Bazley's bounds for a two-electron quantum dot

Two electrons in ℝ² have H = ½(p₁² + p₂² + r₁² + r₂²) + V in oscillator units, with V = 2/r at distance r. In effective atomic units that is ω = 1/4. E is the lowest level with relative angular momentum 3 (a triplet) and an unexcited centre of mass.

Bounds are rounded outwards (lower ones down, upper ones up). Gaps come from the printed numbers.

Write the state as f(r) times the free r³ exp(−r²/4). On f, H = 5 + K + V, and means ⟨…⟩ have the weight r⁷ exp(−r²/2). Here Krᵏ = k rᵏ − k(k + 6) rᵏ⁻², so Kr² = −16 + 2r² and Kr⁴ = −40r² + 4r⁴. ⟨Krᵏ⟩ = 0 and ⟨r⟩ = μ = (35/16)√(π/2) ≈ 2.741625 give ⟨r⁻¹⟩ = (1/7)μ, ⟨r²⟩ = 8, ⟨r³⟩ = 9μ, ⟨r⁴⟩ = 80, ⟨r⁵⟩ = 99μ, ⟨r⁶⟩ = 960, ⟨r⁷⟩ = 1287μ, ⟨r⁸⟩ = 13440 and ⟨r⁹⟩ = 19305μ.

K has eigenfunctions f₀ = 1, f₁ = 1 − (1/8)r² and f₂ = 1 − (1/4)r² + (1/80)r⁴, at 0, 2 and 4, and ⟨f₁²⟩ = ⟨1 − (1/4)r² + (1/64)r⁴⟩ = 1 − 2 + 5/4 = 1/4 and ⟨f₂²⟩ = ⟨1 − (1/2)r² + (7/80)r⁴ − (1/160)r⁶ + (1/6400)r⁸⟩ = 1 − 4 + 7 − 6 + 21/10 = 1/10. If P projects on the first n, Schwarz's inequality gives Bazley's V ≥ P(PV⁻¹P)⁻¹P. K plus this smaller operator is an n × n matrix with all other levels untouched, so its levels are lower bounds. V⁻¹ = r/2 needs
⟨f₀|r|f₀⟩ = ⟨r⟩ = μ
⟨f₀|r|f₁⟩ = ⟨r − (1/8)r³⟩ = μ − (9/8)μ = −(1/8)μ
⟨f₁|r|f₁⟩ = ⟨r − (1/4)r³ + (1/64)r⁵⟩ = μ − (9/4)μ + (99/64)μ = (19/64)μ
⟨f₀|r|f₂⟩ = ⟨r − (1/4)r³ + (1/80)r⁵⟩ = μ − (9/4)μ + (99/80)μ = −(1/80)μ
⟨f₁|r|f₂⟩ = ⟨r − (3/8)r³ + (7/160)r⁵ − (1/640)r⁷⟩ = μ − (27/8)μ + (693/160)μ − (1287/640)μ = −(7/128)μ
⟨f₂|r|f₂⟩ = ⟨r − (1/2)r³ + (7/80)r⁵ − (1/160)r⁷ + (1/6400)r⁹⟩ = μ − (9/2)μ + (693/80)μ − (1287/160)μ + (3861/1280)μ = (173/1280)μ.
Normalized, V⁻¹ ≈ [[1.371, −0.3427, −0.05419], [−0.3427, 1.628, −0.4741], [−0.05419, −0.4741, 1.853]], which is inverted before rounding.
n = 1 gives the level 2/(μ) ≈ 0.729 < 2, so E − 5 ≥ 0.729.
For n = 2, inverting and adding K gives [[0.770, 0.162], [0.162, 2.648]], with lowest eigenvalue 1.709 − √(0.939² + 0.162²) ≈ 0.756 < 4, so E − 5 ≥ 0.756.
For n = 3, inverting and adding K gives [[0.7783, 0.1842, 0.0699], [0.1842, 2.7074, 0.1864], [0.0699, 0.1864, 4.5895]], with lowest eigenvalue 0.760 < 6, so E − 5 ≥ 0.760.

From above, ⟨1/r − (1/8)r⟩ = (1/7)μ − (1/8)μ = (1/56)μ and ⟨1/r − (1/4)r + (1/64)r³⟩ = (1/7)μ − (1/4)μ + (9/64)μ = (15/448)μ give the Ritz matrix [[0.783, 0.196], [0.196, 2.734]], with lowest eigenvalue 1.7585 − √(0.9755² + 0.196²) ≈ 0.764. Here are the bounds on E − 5, with gaps relative to V's shift of this level, about 0.762.
n | lower | upper | gap
1 | 0.729 | 0.784 | 7.2%
2 | 0.7561 | 0.7639 | 1.0%
4 | 0.7613 | 0.7625 | 0.16%
8 | 0.76216 | 0.76230 | 0.018%
16 | 0.762269 | 0.762284 | 0.0020%
32 | 0.7622810 | 0.7622824 | 0.00018%
Even functions miss the cusp f′(0)/f(0) = 2/7. Inner projections and Rayleigh–Ritz on 4 powers of r, odd ones included (10 ms), give 0.762282305 ≤ E − 5 ≤ 0.762282356. Altogether 5.762282305 ≤ E ≤ 5.762282356.